Free energy of the three-state Potts antiferromagnet in a field on the king's-move lattice

The infinite king's-move lattice has a site at each integer (x,y). Bonds join sites that differ by (1,0), (0,1), (1,−1) or (1,1). Each site has a colour a, b or c. δᵢⱼ is 1 for equal colours, uᵢ is 1 for colour a, and both are otherwise 0. The Boltzmann weight has a factor (3/4)^δᵢⱼ for each bond and (1/2)^uᵢ for each site. Bound κ = lim Z^(1/N), where Z sums these weights on a rectangle of N sites with free boundaries. The free energy per site is −kT ln κ.

Bounds are rounded outwards (lower ones down, upper ones up). Gaps and percentages come from the printed numbers.

Let λₙ and μₙ be the growth factors of Z per row on an open strip and on a cylinder, with rows of n sites. Building Z column by column instead uses a matrix S that is symmetric, because the weights are mirror symmetric. Rayleigh's principle for S, with half of a strip as trial vector, gives κ^(n−m) ≥ λₙ/λₘ for odd m < n, and tr Sⁿ gives κⁿ ≤ μₙ for even n (Calkin–Wilf).

Each growth factor is the top eigenvalue of a transfer matrix T. Rows equivalent under spatial symmetry or exchanging b with c form one class. Entry (i, j) sums the weights of all rows of class j that can follow one of class i.

Strip of 1, on a, b: 8T = [3 16; 4 14], so λ₁ = (17 + √377)/16 ≈ 2.2760.
Strip of 2, on aa, ab, bb, bc: 4096T = [243 4608 6144 8192; 432 5376 4800 6144; 768 6400 4044 4608; 768 6144 3456 4608] maps (25, 22, 21, 20) to (400315, 352752, 337084, 319104), so 319104/20 ≤ 4096λ₂ ≤ 337084/21. Numerically, λ₂ ≈ 3.9094.
Cylinder of 2, joined both ways round, on aa, ab, bb, bc: 262144T = [6561 221184 294912 524288; 15552 287232 209664 344064; 36864 372736 173700 221184; 36864 344064 124416 230400] maps (30, 25, 24, 22) to (24338654, 20248704, 19459168, 17762304), so 17762304/22 ≤ 262144μ₂ ≤ 24338654/30. Numerically, μ₂ ≈ 3.0875.

Each eigenvalue lies between a Rayleigh quotient and the largest ratio (Tv)ᵢ/vᵢ of a positive vector (Collatz–Wielandt), and what follows uses those enclosures unrounded, or the exact values. The table takes the best m, and gives the least gap so far in ln κ over the estimated entropy, Δ ≈ 1.06 per site.
n | m | κ ≥ | κ ≤ | gap/Δ | time
2 | 1 | 1.7176 | 1.7572 | 2.2% | <0.01 s
3 | 1 | 1.7203 | – | 2.0% | <0.01 s
4 | 3 | 1.72209 | 1.72299 | 0.049% | <0.01 s
5 | 3 | 1.72219 | – | 0.044% | <0.01 s
6 | 5 | 1.722249 | 1.722282 | 0.0018% | <0.01 s
7 | 5 | 1.722253 | – | 0.0016% | <0.01 s
8 | 7 | 1.7222555 | 1.7222569 | 7.7×10⁻⁵% | 0.07 s
9 | 7 | 1.7222556 | – | 7.1×10⁻⁵% | 0.07 s
10 | 9 | 1.722255787 | 1.722255853 | 3.6×10⁻⁶% | 1 s
11 | 9 | 1.722255794 | – | 3.2×10⁻⁶% | 1 s
12 | 11 | 1.7222557983 | 1.7222558016 | 1.8×10⁻⁷% | 11 s

Parity matters here: λ₃/λ₂ = 1.72303 exceeds κ and μ₃^(1/3) = 1.7181 is below κ. In ln κ, the row n = 4 lies 0.0091% of Δ below the best lower bound and 0.040% above the best upper one, whereas the naive λ₄^(1/4) = 1.846 lies 6.5% above the upper.

Altogether 0.5436349421 ≤ ln κ ≤ 0.5436349442. Averaging each interaction independently, like Pauling, gives κ ≈ 5/2 × (91/100)² × 8281/10000 = 1.7144, whose logarithm lies 0.43% of Δ below the lower bound.